Stability against breakup of charges (+4, −2, +1, −3) of masses (5, 3, 2, 1) in a plane

Four point charges move in a continuous plane, with H = Σ pᵢ²/2mᵢ + Σᵢ<ⱼ qᵢqⱼ/rᵢⱼ and ħ = 1. Particles 1 to 4 have charges +4, −2, +1, −3 and masses 5, 3, 2, 1. E is the bottom of the spectrum, at zero total momentum. Labels such as 12 name groups of particles. Is there a bound state, and by how much?

All bounds are rounded outwards (lower ones down, upper ones up). Percentages come from the printed numbers and, except the first trial function's, are rounded down.

By the HVZ theorem the continuum starts at the lowest breakup into two fragments. A trial energy proves binding only against lower bounds on those. A fragment with no attraction counts as 0, and a pair with attraction −g/r and ν = 1/mᵢ + 1/mⱼ has −2g²/ν. Triples are bounded below by a verified local energy (Barta) or by their pairs. Upper bounds come from Gaussians or from their own breakups. Rounded outwards:
12: g = 8, ν = 8/15, energy −240
14: g = 12, ν = 1.2, energy −240
23: g = 2, ν = 5/6, energy −9.6
34: g = 3, ν = 1.5, energy −12
123: [−240.41, −240.00], not shown to be below its pair 12
124: [−337.58, −336.17], at least 40% below its pair 12
134: [−240.41, −240.00], not shown to be below its pair 14
234: [−12.04, −12.00], not shown to be below its pair 34

The breakups are:
fragments | their charges | energy
124 + 3 | −1, +1 | [−337.58, −336.17]
12 + 34 | +2, −2 | −252
14 + 23 | +1, −1 | −249.6
134 + 2 | +2, −2 | [−240.41, −240.00]
123 + 4 | +3, −3 | [−240.41, −240.00]
234 + 1 | −4, +4 | [−12.04, −12.00]
13 + 24 | +5, −5 | 0
The lowest is 124 + 3. If the lowest breakup has oppositely charged fragments, their 1/r tail binds them. Here every breakup is of that type. So the system is bound whatever a trial function gives.

A first trial function is exp(−Σ aᵢⱼrᵢⱼ²), with a₁₂ = 320, a₁₄ = 58, a₂₃ = 1.7, a₃₄ = 0.82 and the rest zero. Its kinetic energy is Σaν ≈ (320 × 8/15 + 58 × 1.2 + 1.7 × 5/6 + 0.82 × 1.5) ≈ 243. Each ⟨1/r⟩ is √(2π/Ω), where Ω is the pair's resistance in a network of conductances aᵢⱼ: Ω₁₂ = 0.003120, Ω₁₃ = 0.4001, Ω₁₄ = 0.01708, Ω₂₃ = 0.3990, Ω₂₄ = 0.02014, Ω₃₄ = 0.4060. The potential energy is −8 × 44.88 + 4 × 3.963 − 12 × 19.18 − 2 × 3.968 + 6 × 17.66 − 3 × 3.934 ≈ −487. The total, about −244, is 28% short of −337.58.

Sums of such Gaussians, with every aᵢⱼ locally optimized as a random search adds terms, under a growing cap on their widths, give in ball arithmetic the upper bounds U. Margins are relative, and rounded down.
Gaussians | U | margin below −337.58 | below −336.17 (no proof) | seconds
1 | −244 | −27.8% | −27.5% | 0.03
3 | −311 | −7.88% | −7.49% | 0.1
8 | −333 | −1.36% | −0.943% | 0.4
20 | −338.36 | 0.231% | 0.651% | 1.1
60 | −339.43 | 0.548% | 0.969% | 2.9
200 | −339.57 | 0.589% | 1.01% | 13

U first passes −337.58 with 20 Gaussians. The system is bound, by at least 1.99. A separate splitting of H into triples gives E ≥ −346.0, so the binding energy is at most 9.83.

In the last trial state (⟨1/r⟩ is rounded so as to raise the energy, and ⟨r⟩ is uncertified):
pairs | qᵢqⱼ | ⟨1/r⟩ | ⟨r⟩ | ⟨r⟩ of the pair alone
12 | −8 | 52.983 | 0.0402 | 0.0333
13 | +4 | 5.5854 | 0.314 | –
14 | −12 | 30.633 | 0.0698 | 0.0500
23 | −2 | 5.8177 | 0.314 | 0.208
24 | +6 | 19.926 | 0.0843 | –
34 | −3 | 5.9777 | 0.317 | 0.250